Inner projections for two anyons with statistics parameter 1/2 in a trap, with softened dipolar repulsion

Two anyons in a plane gain the phase exp(iπα), α = 1/2, on exchange, and their wavefunction vanishes at contact. They have H = ½(p₁² + p₂² + r₁² + r₂²) + V in oscillator units, with V = 50/(8 + r³) at distance r. E is the lowest level with relative angular momentum α and an unexcited centre of mass.

Bounds are rounded outwards (lower ones down, upper ones up). Gaps come from the printed numbers.

Write the state as f(r) times the free r^(1/2) exp(−r²/4). On f, H = 5/2 + K + V, and means ⟨…⟩ have the weight r² exp(−r²/2). Here Krᵏ = k rᵏ − k(k + 1) rᵏ⁻², so Kr² = −6 + 2r² and Kr³ = −12r + 3r³. Its levels are 0, 2, 4, 6, … ⟨Krᵏ⟩ = 0 and ⟨r⟩ = μ = 2√(2/π) ≈ 1.595769 give ⟨r²⟩ = 3, ⟨r³⟩ = 4μ, ⟨r⁴⟩ = 15, ⟨r⁵⟩ = 24μ, ⟨r⁶⟩ = 105, ⟨r⁷⟩ = 192μ, ⟨r⁸⟩ = 945 and ⟨r⁹⟩ = 1920μ.

Schwarz's inequality gives V ≥ |g⟩⟨g|/⟨g²/V⟩ for any g. Choosing g = (K − ε)f makes this weaker repulsion solvable: it lifts as many of K's levels above ε as the quadratic form G = ⟨fg⟩ + ⟨g²/V⟩ has negative directions. Try f = 1, with Kf = 0 and 1/V = (8 + r³)/50:
⟨(8 + r³)f²⟩ = ⟨8 + r³⟩ = 8 + 4μ.
So G ≈ 0.28766ε² − ε, negative from 0 to 3.476. K's next level is 2, so this proves only E − 5/2 ≥ 2.

At ε = 2.992, two levels must be lifted:
f = 1 − 0.12r² − 0.024r³
g = −2.272 + 0.288r + 0.11904r² − 0.000192r³
⟨fg⟩ ≈ −0.9371
⟨g²/V⟩ ≈ 0.5230;
f = 1 − 0.22r² + 0.51r³
g = −1.672 − 6.12r + 0.21824r² + 0.00408r³
⟨fg⟩ ≈ ⟨−1.672 − 6.12r + 0.58608r² + 0.49776r³ − 3.1692r⁴ + 0.1104r⁵ + 0.0020808r⁶⟩ ≈ −49.5940
⟨g²/V⟩ ≈ ⟨0.44729 + 3.2744r + 5.8759r² − 0.37367r³ + 0.40894r⁴ + 0.73478r⁵ − 0.053695r⁶ − 0.00004621r⁷ + 0.000035617r⁸ + 3.3293×10⁻⁷r⁹⟩ ≈ 49.5726.
G ≈ [[−0.4141, 0.00116], [0.00116, −0.0214]] is negative definite, so E − 5/2 ≥ 2.992. Bazley's projection on 1, 2, 4, 8 and 16 of K's eigenfunctions gives 2.000, 2.935, 2.99484, 2.9950946 and 2.995099664.

Building f from the first n of 1, r², r³, …, with Rayleigh–Ritz in the same, encloses E − 5/2. Gaps are relative to V's shift of this level, about 3.00.
n | lower | upper | gap | time
2 | 2.93 | 3.10 | 5.7% | 9 ms
3 | 2.9928 | 2.9966 | 0.13% | 10 ms
4 | 2.99446 | 2.99530 | 0.028% | 20 ms
6 | 2.9950955 | 2.9951005 | 0.00017% | 30 ms
8 | 2.99509879 | 2.99509974 | 3.2×10⁻⁵% | 30 ms
12 | 2.9950996664 | 2.9950996728 | 2.1×10⁻⁷% | 70 ms
So 5.4950996664 ≤ E ≤ 5.4950996728.